Entropy of the hard-core lattice gas on a two-dimensional net with coordination 2, 5 and 6

The infinite net has sites A, B, C and D in each cell (x,y). The bonds are A–A(0,1), A–C, A–C(0,−1), A–D, A–D(0,−1), B–C, B–D(−1,0), C–C(0,1), D–D(0,1) and their translates, where a bare letter means cell 0. Each site holds n = 0 or 1 particles. The Boltzmann weight has a factor (1 − nᵢnⱼ) for each bond. Z sums these weights on a box of N sites with free boundaries. Bound p = lim (ln Z)/N, the entropy per site.

Bounds are rounded outwards (lower ones down, upper ones up). Gaps and percentages come from the printed numbers.

Label sublattices by y mod 2, and give the states 0, 1 independent probabilities (1, 0) on A₀, C and D; (1/2, 1/2) on A₁ and B, which breaks no exclusion. No state has an entropy above p, so p ≥ 0.2599.

Order the sites by y, then x, then letter, and write the weight as a product of one factor W per site, which depends on that site and on a few earlier ones, its shield. Summing over the last site turns its W into a number R(shield), and so on backwards, so each site multiplies Z by between min R and max R. Moving a positive factor from some sites in one W to their translates in another leaves p unchanged, and can make R more even. Each site is numbered 0, and its shield 1, 2, … is the first k of its list, but always includes those before the semicolon, with which it interacts.
A: D(0,−1), C(0,−1), A(0,−1); D(−1,0), C(1,−1), D(1,−1), A(1,−1), C(−1,0), A(−1,0), C(2,−1)
B: D(−1,0); A, C(0,−1), D(0,−1), C(1,−1), C(−1,0), A(−1,0), D(1,−1), A(1,−1), D(−2,0)
C: B, A, C(0,−1); D(0,−1), D(−1,0), C(1,−1), C(−1,0), A(−1,0), D(1,−1), A(1,−1)
D: A, D(0,−1); C, C(1,−1), D(1,−1), A(1,−1), D(−1,0), C(−1,0), A(−1,0), C(2,−1)
States that break an exclusion within the shield cannot occur, and are left out.

With nothing moved, only the sites that interact with site 0 matter.
A: With the exclusion already obeyed on 1–3 and 2–3, W = (1 − n₀n₁)(1 − n₀n₂)(1 − n₀n₃), so R(000) = 2, and otherwise R = 1.
B: W = (1 − n₀n₁), so R(0) = 2, R(1) = 1.
C: With the exclusion already obeyed on 2–3, W = (1 − n₀n₁)(1 − n₀n₂)(1 − n₀n₃), so R(000) = 2, and otherwise R = 1.
D: With the exclusion already obeyed on 1–2, W = (1 − n₀n₁)(1 − n₀n₂), so R(00) = 2, R(01) = R(10) = 1.
Hence 1 × 1 × 1 × 1 ≤ e^(4p) ≤ 2 × 2 × 2 × 2, and 0.000 ≤ p ≤ 0.694.

At k = 1, move factors from 3 of A to 0 of A; 1 of B to 0 of D; 2 of C to 0 of A; 1 of C to 0 of B; 3 of C to 0 of C; 1 of D to 0 of A and 2 of D to 0 of D.
A: With the exclusion already obeyed on 1–3 and 2–3, W = (1 − n₀n₁)(1 − n₀n₂)(1 − n₀n₃) · (5/7)^(2n₀ − n₃) · (3/4)^n₀, so R(000) = 1 + 75/196 = 271/196, R(001) = 7/5, R(010) = R(100) = R(110) = 1.
B: W = (1 − n₀n₁) · (7/4)^n₁ · (3/4)^n₀, and R = 1 + 3/4 = 7/4 always.
C: With the exclusion already obeyed on 2–3, W = (1 − n₀n₁)(1 − n₀n₂)(1 − n₀n₃) · (4/3)^(−n₀ + n₁ + n₂ + n₃), so R(000) = 1 + 3/4 = 7/4, R(001) = R(010) = R(100) = 4/3, R(101) = R(110) = 16/9.
D: With the exclusion already obeyed on 1–2, W = (1 − n₀n₁)(1 − n₀n₂) · (4/7)^n₀ · (7/5)^(−n₀ + n₁ + n₂), so R(00) = 1 + 20/49 = 69/49, R(01) = R(10) = 7/5.
Hence 1 × 7/4 × 4/3 × 7/5 ≤ e^(4p) ≤ 7/5 × 7/4 × 16/9 × 69/49, and 0.295 ≤ p ≤ 0.454.

Next, arbitrary moved factors are optimized for each side separately, the lower one by a local search. The upper bound is then the Markov entropy decomposition, which replaces the entropy per site by that of a site given its shield. Gaps are relative to Δ ≈ 0.393, the midpoint of the best bounds.
k | shield states | p ≥ | p ≤ | gap/Δ | time
1 | 16 | 0.377 | 0.428 | 13% | 0.06 s
2 | 18 | 0.377 | 0.421 | 11% | 0.07 s
3 | 22 | 0.384 | 0.396 | 3.1% | 0.07 s
4 | 40 | 0.3910 | 0.3952 | 1.1% | 0.07 s
6 | 135 | 0.3917 | 0.3930 | 0.33% | 0.1 s
8 | 380 | 0.39238 | 0.39280 | 0.11% | 0.3 s
10 | 950 | 0.392518 | 0.392570 | 0.013% | 2 s

The Bethe approximation, 0.4018, lies 2.3% of Δ above the best upper bound. At k = 8, the upper bound is 0.694 with nothing moved, 0.4278 with one-site factors, 0.39323 with pairs, 0.39282 with triples and 0.39280 with four-site factors, as with all factors.

The local distribution that attains the k = 10 upper bound has, uncertified, ⟨nᵢ⟩ = 0.212, against 0.188 in the product state. With an added weight w^(nᵢ) for each site, the bounds on p are these.
w | product state ≥ | k = 8 ≥ | k = 8 ≤
4/5 | 0.220 | 0.34678 | 0.34702
7/8 | 0.235 | 0.36468 | 0.36499
10/11 | 0.242 | 0.37249 | 0.37282
1 | 0.259 | 0.39238 | 0.39280
11/10 | 0.278 | 0.41287 | 0.41341
8/7 | 0.285 | 0.42126 | 0.42185
5/4 | 0.303 | 0.44130 | 0.44203